A contact force in a quadratic-plus-quartic potential

(a) A particle on the line has H = −d²/dx² − 3δ(x) + V with V = x⁴/2 − x² (ħ²/2m = 1). Enclose its lowest energy E₀.
(b) As in (a), with V = x⁴/2 − 2x².

Bounds are rounded outwards (lower ones down, upper ones up). Gaps and percentages come from the rounded numbers as printed.

(a) The ground state is even, so work on x > 0. The energy is ∫(ψ′² + Vψ²) − (3/2)ψ(0)². Completing the square with any W gives ∫((ψ′ + Wψ)² + Uψ²), with U = V + W′ − W², plus a boundary term. The boundary term is (W(0) − 3/2)ψ(0)², so W(0) = 3/2 gives E₀ ≥ inf U.

For W = 3/2, U = x⁴/2 − x² − 9/4, and
  U + 11/4 = x⁴/2 − x² + 1/2 = (1/2)(x² − 1)² ≥ 0
so E₀ ≥ −11/4 = −2.75.

With W = 3/2 + ax, inf U is largest near a = −0.192. For W = 3/2 − x/5, U = x⁴/2 − x² − 1/5 − (x²/25 − 3x/5 + 9/4), and
  U + 49/20 = x⁴/2 − 26x²/25 + 3x/5 = (1/2)x²(x − 1)² + x(x − 77/100)² + 71x/10000 ≥ 0
so E₀ ≥ −49/20 = −2.45.

Upper bound. In this form of the energy a trial state needs no condition at 0. Take ψ = (1 + x/2)φ with φ = e^(−2x), so that ψ′/φ = −x − 3/2. Averaging over the normalized φ², ⟨xⁿ⁺¹⟩/⟨xⁿ⟩ = (n + 1)/4, so ⟨x⟩ = 1/4, ⟨x²⟩ = 1/8, ⟨x³⟩ = 3/32, ⟨x⁴⟩ = 3/32, ⟨x⁵⟩ = 15/128 and ⟨x⁶⟩ = 45/256. Then
  norm = ⟨x²/4 + x + 1⟩ = 1/32 + 1/4 + 1 = 41/32
  kinetic = ⟨x² + 3x + 9/4⟩ = 1/8 + 3/4 + 9/4 = 25/8
  potential = ⟨x⁶/8 + x⁵/2 + x⁴/4 − x³ − x²⟩ = 45/2048 + 15/256 + 3/128 − 3/32 − 1/8 = −235/2048
Also ψ(0)²/∫φ² = 4, so E₀ ≤ (25/8 − 235/2048 − 6)/(41/32) = −6123/2624 < −2.333.

So −2.450 ≤ E₀ ≤ −2.333, a gap of 29% of the height above the sum of min V and the bare contact level (0.399). Numerically (uncertified) E₀ ≈ −2.3514. On the same scale the lower bounds −2.750 and −2.450 miss it by 100% and 25%, and the upper by 4.6%.

(b) The boundary term is (W(0) − 3/2)ψ(0)², so W(0) = 3/2 gives E₀ ≥ inf U.

For W = 3/2, U = x⁴/2 − 2x² − 9/4, and
  U + 17/4 = x⁴/2 − 2x² + 2 = (1/2)(x² − 2)² ≥ 0
so E₀ ≥ −17/4 = −4.25.

With W = 3/2 + ax, inf U is largest near a = −0.734. For W = 3/2 − 3x/4, U = x⁴/2 − 2x² − 3/4 − (9x²/16 − 9x/4 + 9/4), and
  U + 3 = x⁴/2 − 41x²/16 + 9x/4 = x(x − 4/3)²(x/2 + 1823/1536) + (75/512)x(x − 44/45)² ≥ 0
so E₀ ≥ −3.

Upper bound. Take ψ = φ = e^(−3x/2), so that ψ′/φ = −3/2. Averaging over the normalized φ², ⟨xⁿ⁺¹⟩/⟨xⁿ⟩ = (n + 1)/3, so ⟨x²⟩ = 2/9 and ⟨x⁴⟩ = 8/27. Then
  kinetic = 9/4
  potential = ⟨x⁴/2 − 2x²⟩ = 4/27 − 4/9 = −8/27
Also ψ(0)²/∫φ² = 3, so E₀ ≤ (9/4 − 8/27 − 9/2) = −275/108 < −2.546.

So −3.000 ≤ E₀ ≤ −2.546, a gap of 28% of the height above the sum of min V and the bare contact level (1.65). Numerically (uncertified) E₀ ≈ −2.5960. On the same scale the lower bounds −4.250 and −3.000 miss it by 100% and 24%, and the upper by 3.0%.